Bound states of a network with three attractive vertices and two leads

The wires are AC, AD, BI, EG, EH, HI, HJ of length 1; AB, DE, EF of length 2; GJ of length 3. Half-infinite leads start at H (two of them). A continuous ψ has the energy ∫ψ′² + Σαψ(vertex)², with α = −2 at D and I; α = −1 at G; α = 0 at A, F and H; α = 1 at B, C, E and J. Count the levels λ = −κ² below the continuum, and bound them.

Bounds on λ and κ are rounded outwards (lower ones down, upper ones up), and for the supersolution κ coth κℓ is rounded down and κ/sinh κℓ up. Percentages and factors come from the printed bounds, and are rounded up.

For given vertex values, named after the vertices, the least energy is approached with ψ linear on the wires and nearly constant on the leads:

5A²/2 + 5B²/2 + 2C² − D²/2 + 4E² + F²/2 + G²/3 + 3H² + 7J²/3 − AB − 2AC − 2AD − 2BI − DE − EF − 2EG − 2EH − 2GJ/3 − 2HI − 2HJ
= 2(C − A/2)² + (1/2)(F − E)² + 2(A − B/4 − D/2)² + (19/8)(B − 2D/19 − 8I/19)² − (39/38)(D + 19E/39 + 4I/39)² + (1/3)(G − 3E − J)² − (16/39)(I − E/8 + 39H/16)² + (3/4)(E − 3H/2 − 4J/3)² + (15/4)(H − 2J/3)² − J².

With three negative squares, there are exactly three negative levels.

Cutting every wire at its midpoint lowers all levels, and forcing ψ = 0 at a vertex's neighbours raises the lowest. Either way, each attractive vertex is left at the centre of a star, whose κ solves one equation.

vertex | cut star | pinned star
D | κ[tanh(κ/2) + tanh(κ)] = 2, κ ≤ 1.362 | κ[coth(κ) + coth(2κ)] = 2, κ ≥ 0.742
G | κ[tanh(κ/2) + tanh(3κ/2)] = 1, κ ≤ 0.816 | unbound: Σ1/ℓ = 4/3 ≥ 1
I | κ[2 tanh(κ/2)] = 2, κ ≤ 1.544 | unbound: Σ1/ℓ = 2 ≥ 2

So −2.39 ≤ λ₁ ≤ −0.550.

For given vertex values, the least energy plus κ²∫ψ² is a quadratic form. Its matrix Q has the diagonal α + κ×(leads) + Σκ coth κℓ and the off-diagonals −κ/sinh κℓ. At κ = 0.95, (κ coth κℓ, κ/sinh κℓ) is (1.284, 0.865) for ℓ = 1; (0.993, 0.291) for ℓ = 2; (0.956, 0.111) for ℓ = 3. Rounded down and applied to (7, 3, 3, 24, 2, 1, 2, 2, 8, 1), Q gives

A: 3.561×7 − 0.291×3 − 0.865×(3 + 24) = 0.699
B: 3.277×3 − 0.291×7 − 0.865×8 = 0.874
C: 2.284×3 − 0.865×7 = 0.797
D: 0.277×24 − 0.865×7 − 0.291×2 = 0.011
E: 5.554×2 − 0.291×(24 + 1) − 0.865×(2 + 2) = 0.373
F: 0.993×1 − 0.291×2 = 0.411
G: 1.240×2 − 0.865×2 − 0.111×1 = 0.639
H: 5.752×2 − 0.865×(2 + 8 + 1) = 1.989
I: 0.568×8 − 0.865×(3 + 2) = 0.219
J: 3.240×1 − 0.111×2 − 0.865×2 = 1.288

Such a positive vector with no negative row (a supersolution) makes Q positive semidefinite, so λ₁ ≥ −0.9025. In general Q has one negative pivot for each level below −κ². Take the pivots from A to J.

At κ = 0.938 they are 3.54, 3.24, 2.06, 0.024, 1.93, 0.938, 0.814, 5.10, 0.031, 1.67, and at 0.937 the negative one is I's −0.044, so −0.8799 ≤ λ₁ ≤ −0.8779.
At κ = 0.814 they are 3.30, 3.06, 1.97, −0.187, 5.77, 0.860, 0.895, 5.10, 0.0091, 0.083, and at 0.813 the negative ones are D's −0.19 and J's −0.46, so −0.6626 ≤ λ₂ ≤ −0.6609.
At κ = 0.104 they are 2.51, 2.41, 1.59, −1.01, 4.27, 0.449, 0.084, 2.13, −0.820, 0.012, and at 0.103 the negative ones are D's −1.0, I's −0.82 and J's −0.0019, so −0.01082 ≤ λ₃ ≤ −0.01060.

Against those upper bounds, κ² of the deepest cut stars overstates the binding energies by at most a factor of 2.8, a factor of 2.9 and a factor of 63, and the supersolution, with κ set just above the numerical ground state's, overstates the first by at most 2.9%.

With R the inverse of the zero-energy form's matrix, changing one α by −1/Rᵥᵥ makes that form singular, and a level passes through zero.

vertex | α | Rᵥᵥ | the count becomes
A | 0 | −2/45 | 2 for α ≥ 45/2
B | 1 | −8/45 | 2 for α ≥ 53/8 ≈ 6.63
C | 1 | 22/45 | 4 for α < −23/22 ≈ −1.05
D | −2 | −8/5 | 2 for α ≥ −11/8 ≈ −1.38
E | 1 | −158/45 | 2 for α ≥ 203/158 ≈ 1.28
F | 0 | −68/45 | 2 for α ≥ 45/68 ≈ 0.662
G | −1 | −218/5 | 2 for α ≥ −213/218 ≈ −0.977
H | 0 | −8/45 | 2 for α ≥ 45/8 ≈ 5.63
I | −2 | −128/45 | 2 for α ≥ −211/128 ≈ −1.65
J | 1 | −1 | 2 for α ≥ 2